A particle in a polyiamond of 41 triangles

·· ▲A ▼B ▲C ·· ·· ·· ·· ·· ··
·· ▼D ▲E ▼F ▲G ▼H ▲I ·· ·· ··
·· ▲J ▼K ▲L ▼M ▲N ▼O ▲P ▼Q ▲R
▲S ▼T ▲U ▼V ▲W ▼X ▲Y ▼Z ▲a ▼b
▼c ▲d ▼e ▲f ▼g ▲h ▼i ▲j ▼k ▲l
·· ·· ·· ·· ·· ▼m ·· ▼n ▲o ··

These equilateral triangles of side 1 are joined along their common edges. Bound the lowest eigenvalue λ₁ of the continuum −∇² with hard walls. How much must be known about the higher levels?

Bounds are rounded outwards (lower ones down, upper ones up), and the tabulated levels μ are rounded down and Ritz values up. Gaps come from the printed bounds.

The area is 41√3/4, so Faber–Krahn gives λ₁ ≥ 1.023. Along the three lattice directions, chord lengths ℓ are at most (6, 5, 4) in M, N, X, Y and i; (5, 5, 4) in K, L, V, W, g and h; (5, 4, 4) in O, P and Z. Each chord costs at least π²/ℓ², |∇ψ|² is 2/3 of the three squared derivatives' sum, and no triangle, listed or not, has a smaller Σ1/ℓ² than the first, so λ₁ ≥ (2π²/3)(1/36 + 1/25 + 1/16) ≥ 0.8571.

Crouzeix–Raviart functions are linear on each triangle and match only at edge midpoints. Their lowest level μ obeys μu = 16u − 4s, where s sums u over the other edges of an edge's two triangles. By Collatz–Wielandt, the largest s/u for any positive u on the 51 inner edges bounds μ from below:

edge | u | s | s/u ≤
AB | 5 | 9 + 9 = 18 | 3.600
AD | 9 | 5 + 26 = 31 | 3.445
BC | 9 | 5 + 26 = 31 | 3.445
CF | 26 | 9 + 39 + 46 = 94 | 3.616
DE | 26 | 9 + 39 + 47 = 95 | 3.654
EF | 39 | 26 + 26 + 47 + 46 = 145 | 3.718
EK | 47 | 26 + 39 + 40 + 69 = 174 | 3.703
FG | 46 | 26 + 39 + 37 + 69 = 171 | 3.718
GH | 37 | 46 + 69 + 22 = 137 | 3.703
GM | 69 | 46 + 37 + 84 + 88 = 255 | 3.696
HI | 22 | 37 + 43 = 80 | 3.637
IO | 43 | 22 + 77 + 59 = 158 | 3.675
JK | 40 | 47 + 31 + 69 = 147 | 3.675
JT | 31 | 40 + 24 + 48 = 112 | 3.613
KL | 69 | 47 + 40 + 84 + 85 = 256 | 3.711
LM | 84 | 69 + 69 + 85 + 88 = 311 | 3.703
LV | 85 | 69 + 84 + 73 + 90 = 316 | 3.718
MN | 88 | 69 + 84 + 77 + 96 = 326 | 3.705
NO | 77 | 43 + 88 + 96 + 59 = 286 | 3.715
NX | 96 | 88 + 77 + 97 + 94 = 356 | 3.709
OP | 59 | 43 + 77 + 37 + 62 = 219 | 3.712
PQ | 37 | 59 + 62 + 14 = 135 | 3.649
PZ | 62 | 59 + 37 + 78 + 56 = 230 | 3.710
QR | 14 | 37 + 12 = 49 | 3.500
Rb | 12 | 14 + 29 = 43 | 3.584
ST | 24 | 31 + 9 + 48 = 88 | 3.667
Sc | 9 | 24 + 9 = 33 | 3.667
TU | 48 | 31 + 24 + 73 + 48 = 176 | 3.667
UV | 73 | 85 + 48 + 48 + 90 = 271 | 3.713
Ue | 48 | 48 + 73 + 24 + 32 = 177 | 3.688
VW | 90 | 85 + 73 + 97 + 79 = 334 | 3.712
WX | 97 | 96 + 90 + 79 + 94 = 359 | 3.702
Wg | 79 | 90 + 97 + 46 + 59 = 292 | 3.697
XY | 94 | 96 + 97 + 78 + 78 = 349 | 3.713
YZ | 78 | 62 + 94 + 78 + 56 = 290 | 3.718
Yi | 78 | 94 + 78 + 61 + 56 = 289 | 3.706
Za | 56 | 62 + 78 + 29 + 39 = 208 | 3.715
ab | 29 | 12 + 56 + 39 = 107 | 3.690
ak | 39 | 56 + 29 + 39 + 21 = 145 | 3.718
cd | 9 | 9 + 24 = 33 | 3.667
de | 24 | 48 + 9 + 32 = 89 | 3.709
ef | 32 | 48 + 24 + 46 = 118 | 3.688
fg | 46 | 79 + 32 + 59 = 170 | 3.696
gh | 59 | 79 + 46 + 61 + 33 = 219 | 3.712
hi | 61 | 78 + 59 + 33 + 56 = 226 | 3.705
hm | 33 | 59 + 61 = 120 | 3.637
ij | 56 | 78 + 61 + 39 + 28 = 206 | 3.679
jk | 39 | 39 + 56 + 28 + 21 = 144 | 3.693
jn | 28 | 56 + 39 + 8 = 103 | 3.679
kl | 21 | 39 + 39 = 78 | 3.715
no | 8 | 28 | 3.500

So μ ≥ 16 − 4×145/39 = 44/39, from EF, YZ and ak. Liu's bound 1/λ₁ ≤ 1/μ + (0.1893h)² allows for what such functions miss on triangles of side h. With h = 1 it gives λ₁ ≥ 1.084. From above, take a continuous piecewise linear ψ with these values on the lattice with h = 1/2, where dots lie on the wall:

         ·   ·   ·
       ·   1   1   ·
     ·   1   3   3   ·   ·   ·
       ·   3   6   7   6   4   ·
         ·   7  11  12  11   7   ·   ·   ·
       ·   7  12  16  16  14   9   5   2   ·
     ·   6  12  16  18  17  14  10   6   2   ·
   ·   4   9  14  17  17  16  13   8   4   ·
 ·   2   6   9  12  14  14  12   9   5   ·
   ·   2   4   6   7   8   8   6   4   2   ·
     ·   ·   ·   ·   ·   3   ·   2   ·   ·   ·
                       ·   ·   ·   0   ·
                         ·       ·   ·   ·

With Σψ² = 5632 and Σψψ′ = 15442 over neighbouring pairs, λ₁ ≤ 32(16896 − 15442)/(16896 + 15442) ≤ 1.439. On finer meshes, the same two methods give:

h | edges | μ | lower | upper | gap/upper | time
1/2 | 225 | 1.292 | 1.277 | 1.427 | 11% | 10 ms
1/4 | 942 | 1.328 | 1.324 | 1.376 | 3.8% | 20 ms
1/8 | 3852 | 1.3417 | 1.340 | 1.359 | 1.4% | 50 ms
1/16 | 15576 | 1.34659 | 1.3463 | 1.3529 | 0.49% | 0.7 s (also bounding λ₂ to λ₅)

The finest mesh also proves λ₂ ≥ ρ = 2.78. For a normalized trial state u of energy Λ < ρ and a field σ with div σ = −Λu, let η² = ∫|σ − ∇u|². Lehmann–Goerisch gives 1/λ₁ ≤ 1/Λ + ρη²/(Λ²(ρ − Λ)).

degree | triangles | η² | lower | upper Λ | gap/upper | time
2 | 164 | 0.0115 | 1.335 | 1.358 | 1.7% | 10 ms
4 | 164 | 0.0026 | 1.3461 | 1.3512 | 0.38% | 20 ms
2 | 320, graded | 0.0017 | 1.3478 | 1.3511 | 0.24% | 20 ms
4 | 476, graded | 1.3×10⁻⁵ | 1.349556 | 1.349582 | 0.0019% | 50 ms

Keep degree 4 without grading, whose lowest Ritz values are 1.3512, 2.795, 3.642 and 4.956. With n states, ρ must bound level n + 1 and exceed the n-th of these.

n | source of ρ | ρ | λ₁ ≥ | gap/1.3512
1 | two equal discs (Krahn–Szegő) | 2.04 | 1.3435 | 0.57%
1 | h = 1/2 | 2.58 | 1.3457 | 0.41%
1 | h = 1/4 | 2.72 | 1.3460 | 0.38%
1 | h = 1/16 | 2.78 | 1.3461 | 0.38%
2 | h = 1/16 | 3.63 | 1.3470 | 0.31%
4 | h = 1/16 | 5.33 | 1.3477 | 0.26%